Power iteration with two-sided bounds for the spin-1/2 XXZ model on a wheel with six spokes

The bonds ⟨ij⟩ are 1–2, 1–6, 1–7, 2–3, 2–7, 3–4, 3–7, 4–5, 4–7, 5–6, 5–7, 6–7. H = Σ J [Δ SᵢᶻSⱼᶻ − SᵢˣSⱼˣ − SᵢʸSⱼʸ], in the sector whose total Sᶻ is N below its maximum. Enclose the lowest eigenvalue E₀ for
  (a) N = 3; J = 4; Δ = −1/2
  (b) N = 3; J = 4; Δ = 0
  (c) N = 3; J = 4; Δ = 2
  (d) N = 3; J = 4; Δ = 1/2

Bounds are rounded outwards (lower ones down, upper ones up). Percentages come from the rounded numbers as printed.

(a) No off-diagonal element is positive, so by Perron–Frobenius some ground state is nonnegative and has every symmetry. Up to the site permutations (1 2 3 4 5 6) and (1 3)(4 6), the amplitudes (with their weights) are ψ₁ on ↓↓↓↑↑↑↑ (6), ψ₂ on ↓↓↑↓↑↑↑ (12), ψ₃ on ↓↓↑↑↑↑↓ (6), ψ₄ on ↓↑↓↑↓↑↑ (2), ψ₅ on ↓↑↓↑↑↑↓ (6), ψ₆ on ↓↑↑↓↑↑↓ (3). The weight w counts the configurations that share an amplitude. H is symmetric for the squared norm Σ wψ², and ⟨H⟩ = Σ wψ(Hψ)/Σ wψ². On the amplitudes, H acts as
  (Hψ)₁ = −ψ₁ − 4ψ₂ − 4ψ₃ − 2ψ₅
  (Hψ)₂ = −2ψ₁ − 3ψ₂ − 2ψ₃ − 2ψ₄ − 2ψ₅ − 2ψ₆
  (Hψ)₃ = −4ψ₁ − 4ψ₂ − 4ψ₅
  (Hψ)₄ = −12ψ₂ + 3ψ₄ − 6ψ₅
  (Hψ)₅ = −2ψ₁ − 4ψ₂ − 4ψ₃ − 2ψ₄ + 2ψ₅ − 4ψ₆
  (Hψ)₆ = −8ψ₂ − 8ψ₅ + 2ψ₆

For any positive ψ, E₀ lies between the least and the greatest ratio Hψ/ψ (Collatz–Wielandt), taken entry by entry. A well-chosen constant minus H amplifies the ground state. Apply 1 − H repeatedly, removing common factors. Each row gives valid bounds, rounded outwards, with the first entry that sets each, and the best are kept:
ψ | Hψ | least ratio | greatest ratio
(1, 1, 1, 1, 1, 1) | (−11, −13, −12, −15, −14, −14) | −15.0000 (ψ₄) | −11.0000 (ψ₁)
(12, 14, 13, 16, 15, 15) | (−150, −184, −164, −210, −194, −202) | −13.4667 (ψ₆) | −12.5000 (ψ₁)
(162, 198, 177, 226, 209, 217) | (−2080, −2576, −2276, −2952, −2726, −2822) | −13.0620 (ψ₄) | −12.8395 (ψ₁)
The last ψ has ⟨H⟩ = −17149278/1321391 ≤ −12.9782.

Hence −13.0620 ≤ E₀ ≤ −12.9782, a gap of 0.70% of the trial energy's depth below the best unsymmetrized configuration (at −1). Numerically (uncertified) E₀ ≈ −12.9788, so the lower bound has over 99% of the slack.

(b) Now
  (Hψ)₁ = −4ψ₂ − 4ψ₃ − 2ψ₅
  (Hψ)₂ = −2ψ₁ − 4ψ₂ − 2ψ₃ − 2ψ₄ − 2ψ₅ − 2ψ₆
  (Hψ)₃ = −4ψ₁ − 4ψ₂ − 4ψ₅
  (Hψ)₄ = −12ψ₂ − 6ψ₅
  (Hψ)₅ = −2ψ₁ − 4ψ₂ − 4ψ₃ − 2ψ₄ − 4ψ₆
  (Hψ)₆ = −8ψ₂ − 8ψ₅

Apply 1 − H repeatedly:
ψ | Hψ | least ratio | greatest ratio
(1, 1, 1, 1, 1, 1) | (−10, −14, −12, −18, −16, −16) | −18.0000 (ψ₄) | −10.0000 (ψ₁)
(11, 15, 13, 19, 17, 17) | (−146, −214, −172, −282, −240, −256) | −15.0589 (ψ₆) | −13.2307 (ψ₃)
(157, 229, 185, 301, 257, 273) | (−2170, −3262, −2572, −4290, −3664, −3888) | −14.2569 (ψ₅) | −13.8216 (ψ₁)
The last ψ has ⟨H⟩ = −25279776/1783619 ≤ −14.1733.

Hence −14.2569 ≤ E₀ ≤ −14.1733, a gap of 0.59% of the trial energy's depth below the best unsymmetrized configuration (at 0). Numerically E₀ ≈ −14.1752, so the lower bound has 98% of the slack.

(c) Now
  (Hψ)₁ = 4ψ₁ − 4ψ₂ − 4ψ₃ − 2ψ₅
  (Hψ)₂ = −2ψ₁ − 8ψ₂ − 2ψ₃ − 2ψ₄ − 2ψ₅ − 2ψ₆
  (Hψ)₃ = −4ψ₁ − 4ψ₂ − 4ψ₅
  (Hψ)₄ = −12ψ₂ − 12ψ₄ − 6ψ₅
  (Hψ)₅ = −2ψ₁ − 4ψ₂ − 4ψ₃ − 2ψ₄ − 8ψ₅ − 4ψ₆
  (Hψ)₆ = −8ψ₂ − 8ψ₅ − 8ψ₆

Apply −H repeatedly:
ψ | Hψ | least ratio | greatest ratio
(1, 1, 1, 1, 1, 1) | (−6, −18, −12, −30, −24, −24) | −30.0000 (ψ₄) | −6.0000 (ψ₁)
(1, 3, 2, 5, 4, 4) | (−24, −56, −32, −120, −80, −88) | −24.0000 (ψ₁) | −16.0000 (ψ₃)
(3, 7, 4, 15, 10, 11) | (−52, −142, −80, −324, −204, −224) | −21.6000 (ψ₄) | −17.3333 (ψ₁)
(26, 71, 40, 162, 102, 112) | (−544, −1452, −796, −3408, −2084, −2280) | −21.0371 (ψ₄) | −19.9000 (ψ₃)
(136, 363, 199, 852, 521, 570) | (−2746, −7460, −4080, −17706, −10672, −11632) | −20.7817 (ψ₄) | −20.1911 (ψ₁)
The last ψ has ⟨H⟩ = −123030432/5984964 ≤ −20.5565.

Hence −20.7817 ≤ E₀ ≤ −20.5565, a gap of 2.6% of the trial energy's depth below the best unsymmetrized configuration (at −12). Numerically E₀ ≈ −20.5585, so the lower bound has over 99% of the slack.

(d) Now
  (Hψ)₁ = ψ₁ − 4ψ₂ − 4ψ₃ − 2ψ₅
  (Hψ)₂ = −2ψ₁ − 5ψ₂ − 2ψ₃ − 2ψ₄ − 2ψ₅ − 2ψ₆
  (Hψ)₃ = −4ψ₁ − 4ψ₂ − 4ψ₅
  (Hψ)₄ = −12ψ₂ − 3ψ₄ − 6ψ₅
  (Hψ)₅ = −2ψ₁ − 4ψ₂ − 4ψ₃ − 2ψ₄ − 2ψ₅ − 4ψ₆
  (Hψ)₆ = −8ψ₂ − 8ψ₅ − 2ψ₆

Apply −H repeatedly:
ψ | Hψ | least ratio | greatest ratio
(1, 1, 1, 1, 1, 1) | (−9, −15, −12, −21, −18, −18) | −21.0000 (ψ₄) | −9.0000 (ψ₁)
(3, 5, 4, 7, 6, 6) | (−45, −77, −56, −117, −92, −100) | −16.7143 (ψ₄) | −14.0000 (ψ₃)
(45, 77, 56, 117, 92, 100) | (−671, −1205, −856, −1827, −1440, −1552) | −15.6522 (ψ₅) | −14.9111 (ψ₁)
The last ψ has ⟨H⟩ = (−181170 − 1113420 − 287616 − 427518 − 794880 − 465600)/(12150 + 71148 + 18816 + 27378 + 50784 + 30000) ≤ −15.5519.

Hence −15.6522 ≤ E₀ ≤ −15.5519, a gap of 0.80% of the trial energy's depth below the best unsymmetrized configuration (at −3). Numerically E₀ ≈ −15.5544, so the lower bound has 98% of the slack.